Boundary terms in a cluster bound for the ionic Hubbard model on the two-leg ladder at n = 1

Spin-½ electrons move on an infinite one-dimensional lattice with sites A, B, C and D in each cell. Each cell's bonds, with the far end's cell offset in brackets, are of two types:
  α (legs): A–C, B–D, C–A(1), D–B(1)
  β (rungs): A–B, C–D
Each site has three bonds.

  H = −Σ_bonds t T_ij + Σ_sites [(U/2) q_i² + ε q_i],

with T_ij = Σ_σ (c†_iσ c_jσ + h.c.) and q_i = n_i − 1. Here t = 1 and U = 6; ε = −3 on A and D; ε = 3 on B and C. There is n = 1 electron per site, and e is the ground-state energy per site.

Take the cluster A0 B0 C0 D0 A1 B1, with sites numbered 1 to 6 in that order. Sites are named by position, so B1 is site B of cell 1. Which equalities between the means of equivalent operators raise its lower bound on e most, starting from equal weights?

Bounds are rounded outwards (lower ones down, upper ones up). Gaps and percentages come from the printed numbers.

Averaging a ground state over the lattice's symmetries keeps its energy and gives equivalent terms equal means. The equivalent sites are A ~ D and B ~ C. So if a cluster operator h has the same total coefficient, for each type of term, as one cell of H − μ Σ q_i, then 4e = ⟨h⟩, which is at least the lowest level λ of h over all sectors of particle number and Sᶻ. Each bound has its own best μ, and a cluster's means refer to a mixture of the lowest states of h with the right density. The cluster has the bonds α 13 24 35 46, β 12 34 56. Equal weights give
  h = −(T_13 + T_24 + T_35 + T_46) − (2/3)(T_12 + T_34 + T_56) + 2(q_1² + q_2² + q_3² + q_4² + q_5² + q_6²) − 2(q_1 + q_4 + q_5) + 2(q_2 + q_3 + q_6) − μ[(2/3)(q_1 + q_2 + q_3 + q_4 + q_5 + q_6)],
and e ≥ −1.3394 at μ ≈ 0.00. The largest sector has 400 states. Some of the means that should agree are (uncertified)
  q_1² 0.552, q_4² 0.506;
  q_1 0.521, q_4 0.452;
  q_2² 0.552, q_3² 0.506;
  q_2 −0.521, q_3 −0.452;
  T_12 0.827, T_34 0.141.

Upper bounds come from trial states. Uncorrelated sites, filled at random so as to minimize just the on-site terms, have energy 0. A Hartree–Fock state with no appreciable local spins and about equal densities on equivalent sites gives e ≤ −1.0137. Matrix-product states of bond dimension 16, 40 and 100 give e ≤ −1.0929, −1.1095 and −1.1110. A gap is the distance from a lower bound to −1.1110, relative to the energy 1.1110 gained over the uncorrelated sites.

If operators F and G are equivalent in the lattice, a multiple of F − G may be added to h, and the best one forces ⟨F⟩ = ⟨G⟩. Below, operators are averaged over the permutations generated by (1 5)(2 6). We write S_i for the spin at i, X_ij = Σ_σ (c†_iσ c_jσ + h.c.)(n_i,−σ − ½), Y_ij = Σ_σ (c†_iσ c_jσ + h.c.)(n_i,−σ − n_j,−σ)² and S_ij = ½ c†_i σ c_j + h.c. (σ being the Pauli matrices). For the five types of operator whose means disagree most, among simple ones on up to three orbitals, imposing just the most violated relation gives
  T_12 − T_34, with mean 0.686: e ≥ −1.2940;
  Y_12 − Y_34, with mean 0.607: e ≥ −1.2857;
  q_3² T_12 − q_2² T_34, with mean 0.349: e ≥ −1.3145;
  q_4² T_12 − q_1² T_34, with mean 0.349: e ≥ −1.3145;
  q_2 T_34 − q_3 T_12, with mean 0.319: e ≥ −1.3177.
Each step below makes such trials and keeps the best, reoptimizing all coefficients. An arrow is a translation, and ~ another symmetry.
step | F | G | their sites | ⟨F⟩, ⟨G⟩ before | both after | lower bound | its rise as a share of the starting gap
1 | Y_12 | Y_34 | A0 B0 ~ C0 D0 | 0.680, 0.073 | 0.427 | −1.2857 | 24%
2 | q_3 q_4 | q_1 q_2 | C0 D0 ~ A0 B0 | −0.215, −0.366 | −0.262 | −1.2713 | 6.3%
3 | q_4² T_23 | q_1² T_23 | D0 B0 C0 ~ A0 B0 C0 | −0.025, −0.066 | −0.040 | −1.2678 | 1.5%
4 | X_31 | X_24 | C0 A0 ~ B0 D0 | −0.334, −0.368 | −0.351 | −1.2657 | 0.9%
5 | X_13 | X_42 | A0 C0 ~ D0 B0 | 0.367, 0.331 | 0.350 | −1.2633 | 1.1%
6 | S_3·S_4 | S_1·S_2 | C0 D0 ~ A0 B0 | −0.059, −0.086 | −0.068 | −1.2601 | 1.4%
7 | T_12 | T_34 | A0 B0 ~ C0 D0 | 0.654, 0.600 | 0.630 | −1.2579 | 1.0%
8 | q_2² T_14 | q_3² T_14 | B0 A0 D0 ~ C0 A0 D0 | 0.059, 0.035 | 0.045 | −1.2565 | 0.6%
9 | X_23 | X_32 | B0 C0 ~ C0 B0 | −0.025, −0.034 | −0.030 | −1.2560 | 0.2%
10 | S_2·S_34 | S_3·S_12 | B0 C0 D0 ~ C0 A0 B0 | −0.010, −0.024 | −0.015 | −1.2540 | 0.9%
11 | S_3·S_14 | S_2·S_14 | C0 A0 D0 ~ B0 A0 D0 | −0.147, −0.165 | −0.156 | −1.2524 | 0.7%
12 | q_3 q_1² | q_2 q_4² | C0 A0 ~ B0 D0 | −0.323, −0.353 | −0.337 | −1.2508 | 0.7%

At step 2 the largest mismatch, 0.180 between q_1 T_24 and q_4 T_13, would have gained 0.0068, against 0.0144 for the one kept. Steps 1, 2, 3, 4, 5, 6, 8, 9, 10, 11 and 12 bring in operators that h did not contain. Rounded to three decimals, the final certificate, at μ = 0, adds to h
  0.424(Y_12 − Y_34) + 1.521(q_3 q_4 − q_1 q_2) + 0.794(q_4² T_23 − q_1² T_23) + 0.264(X_31 − X_24) + 0.161(X_13 − X_42) + 2.313(S_3·S_4 − S_1·S_2) − 0.753(T_12 − T_34) + 0.988(q_2² T_14 − q_3² T_14) + 2.671(X_23 − X_32) + 1.523(S_2·S_34 − S_3·S_12) + 1.115(S_3·S_14 − S_2·S_14) + 0.403(q_3 q_1² − q_2 q_4²).
With 0, 1, 2, … electrons the lowest levels are about 12.00, 5.83, 1.37, −1.85, −3.93, −4.73, −5.003, −4.93, −4.68, −4.33, −1.08, 5.83, 12.00. The proved minimum gives e ≥ −5.0031/4 ≥ −1.2508.

Optimizing the weights of H's terms imposes 6 relations and gives −1.2529. Whole families, with P_ij = c†_i↑ c†_i↓ c_j↓ c_j↑ + h.c. and R_kij = c†_k↑ c†_k↓ (c_i↓ c_j↑ + c_j↓ c_i↑) + h.c., add to that:
family | more relations | lower bound | share of that gap closed
+ X_ij | 6 | −1.2495 | 2.4%
+ S_k·S_ij | 6 | −1.2497 | 2.3%
+ R_kij | 6 | −1.2506 | 1.6%
+ q_k² S_i·S_j | 6 | −1.2508 | 1.5%
+ q_i q_j² | 6 | −1.2510 | 1.3%
+ S_i·S_j | 2 | −1.2513 | 1.1%
+ q_k S_i·S_j | 6 | −1.2514 | 1.1%
+ q_k T_ij | 6 | −1.2518 | 0.8%
+ q_k² T_ij | 6 | −1.2524 | 0.4%
+ q_k q_i q_j | 2 | −1.2527 | 0.1%
+ P_ij | 2 | −1.2528 | 0.1%
+ the families on up to two orbitals together | 22 | −1.2467 | 4.4%
+ the families on up to three orbitals together | 60 | −1.2460 | 4.9%
The first eight families' largest mismatches at the optimized weights are X_42 0.362 against X_13 0.350; S_1·S_23 −0.137 against S_4·S_23 −0.155; R_123 0.130 against R_423 0.112; q_1² S_3·S_4 −0.033 against q_4² S_1·S_2 −0.044; q_1 q_3² 0.342 against q_4 q_2² 0.339; S_3·S_4 −0.063 against S_1·S_2 −0.086; q_1 S_3·S_4 −0.034 against q_4 S_1·S_2 −0.042; q_1 T_34 0.347 against q_4 T_12 0.329.
The families Y_ij, q_i q_j and q_i² q_j², with six relations in all, gain next to nothing alone and have no row. The last row took 1 s from a warm start, and the twelve chosen relations reach 95% of its gain over their starting point.

The gap 0.1350 of the best bound splits among the terms of H by the difference of their uncertified means:
term | coefficient per site | mean in the bound | in the best trial state | part of the gap
q_i² on A and D | 1.5 | 0.5225 | 0.5824 | 0.090
q_i on A and D | −1.5 | 0.4839 | 0.5523 | −0.103
q_i² on B and C | 1.5 | 0.5225 | 0.5824 | 0.090
q_i on B and C | 1.5 | −0.4839 | −0.5523 | −0.103
T_ij on α bonds | −1 | 1.0410 | 0.8840 | 0.157
T_ij on β bonds | −0.5 | 0.6417 | 0.6346 | 0.004

Result: −1.2460 ≤ e ≤ −1.1110, a gap of 12%. The lower bound comes from adding the families on up to three orbitals together, by a separate certificate that is not shown. The best mean-field energy found, −1.0137, is too high by 0.0973 to 0.2323.